Rydberg blockade on a 19-site patch of the Lieb lattice, at detuning Δ = 2

19 atoms sit on a square grid of spacing 1 (dots are empty):
  .  .  .  .  1  .
  .  .  2  3  4  .
  5  .  6  .  7  .
  8  9 10 11 12 13
 14  . 15  . 16  .
  .  . 17 18 19  .
A radius of 1.6 blockades 35 pairs. No such pair may be doubly excited. In units of half the Rabi frequency, H = −Σ σˣᵢ − Δk on the allowed configurations, where k counts excited atoms and Δ = 2. Bound the lowest energy E₀.

Bounds, including those on Hψ/ψ, ⟨k⟩ and the cliques' levels, are rounded outwards (lower ones down, upper ones up). Widths come from the printed bounds.

Keeping the blockade only inside the cliques {1,3,4}, {2}, {5}, {6,10,11}, {7,12,13}, {8,9,14}, {15,17,18}, {16,19} enlarges the space, which can only lower the energy. Each clique is then a superatom whose drive grows as √size, with lowest level −(2 + √(4 + 4×3))/2 = −3, −(2 + √(4 + 4×2))/2 > −2.733 and −(2 + √(4 + 4×1))/2 > −2.415, so E₀ ≥ −5×3 − 2.733 − 2×2.415 = −22.563.

Off-diagonal elements are ≤ 0, so E₀ ≥ min Hψ/ψ for any ψ > 0 (Barta). The N(k) configurations with k excitations leave at most F(k) atoms free to be excited. Take ψ = 1.18ᵏ. Then Hψ/ψ (last column) is lowest for an excited set that leaves the most free:
k | N | such a set | its free atoms | F | −k/1.18 − 2k − 1.18F ≥
0 | 1 | {} | {1…19} | 19 | −22.42
1 | 19 | {1} | {2,5…19} | 16 | −21.73
2 | 136 | {5,14} | {1,2,3,4,6,7,10,11,12,13,15…19} | 15 | −23.4
3 | 472 | {1,5,14} | {2,6,7,10,11,12,13,15…19} | 12 | −22.71
4 | 854 | {1,2,5,14} | {7,10,11,12,13,15…19} | 10 | −23.19
5 | 816 | {1,2,5,10,14} | {7,12,13,16,17,18,19} | 7 | −22.5
6 | 402 | {1,2,5,10,14,17} | {7,12,13,16,19} | 5 | −22.99
7 | 94 | {1,2,5,10,14,17,19} | {7,12,13} | 3 | −23.48
8 | 8 | {1,2,5,7,10,14,16,17} | {} | 0 | −22.78
So this ψ gives E₀ ≥ −23.48. From above, ψ = 2.3ᵏ weights the rows by N×5.29ᵏ, mostly k = 4 (2.3%), k = 5 (11.8%), k = 6 (30.7%), k = 7 (37.9%) and k = 8 (17.1%). The unrounded weights give ⟨k⟩ ≥ 6.5486, so E₀ ≤ −(2 + 2/2.3)⟨k⟩ ≤ −18.79.

Now let ψ be any function of k. Barta gives E₀ ≥ −23.03 if every ratio r(k) = ψ(k+1)/ψ(k) has F(k)r(k) ≤ 23.03 − 2k − k/r(k−1). Rounding each down:
  r(0) = 23.03/19 → 1.2121
  r(1) = (23.03 − 2 − 1/1.2121)/16 → 1.2628
  r(2) = (23.03 − 4 − 2/1.2628)/15 → 1.163
  r(3) = (23.03 − 6 − 3/1.163)/12 → 1.2042
  r(4) = (23.03 − 8 − 4/1.2042)/10 → 1.1708
  r(5) = (23.03 − 10 − 5/1.1708)/7 → 1.2513
  r(6) = (23.03 − 12 − 6/1.2513)/5 → 1.2469
  r(7) = (23.03 − 14 − 7/1.2469)/3 → 1.1386
and finally 23.03 − 16 − 8/1.1386 ≈ 0.0038 ≥ 0. This is a tridiagonal eigenproblem with squared off-diagonals (k+1)F(k) = 19, 32, 45, 48, 50, 42, 35, 24. Rayleigh's upper bound replaces F(k) by its mean (k+1)N(k+1)/N(k), giving 19, 2²×136/19 ≈ 28.6, 3²×472/136 ≈ 31.2, 4²×854/472 ≈ 28.9, 5²×816/854 ≈ 23.9, 6²×402/816 ≈ 17.7, 7²×94/402 ≈ 11.5, 8²×8/94 ≈ 5.45.

Barta's and Rayleigh's bounds, each optimized separately, with parameters counted after symmetry and widths relative to the 4.2829 that driving provably gains below −16:
  ψ(k), from the two tridiagonal eigenvalues (8 parameters): [−23.0292, −18.8646], 97.2%
  a factor per excited atom (18 parameters, 0.3 s): [−21.2515, −20.2347], 24%
  × a function of k (25 parameters, 0.3 s): [−21.0864, −20.2362], 20%
  × a factor per free atom (38 parameters, 1 s): [−20.4811, −20.2773], 4.8%
  × pair factors at distance 2 in the blockade graph (83 parameters, 10 s): [−20.4318, −20.2779], 3.6%
  eigenvector (all 2802 configurations): [−20.2830, −20.2829]

Eigenvectors also give E₀ ≥ −18.678 at Δ = 1.75 and −21.9436 at 2.25. By concavity in Δ, the ground state's ⟨k⟩ lies between 4(20.2829 − 18.678) = 6.4196 and 4(21.9436 − 20.2829) = 6.6428.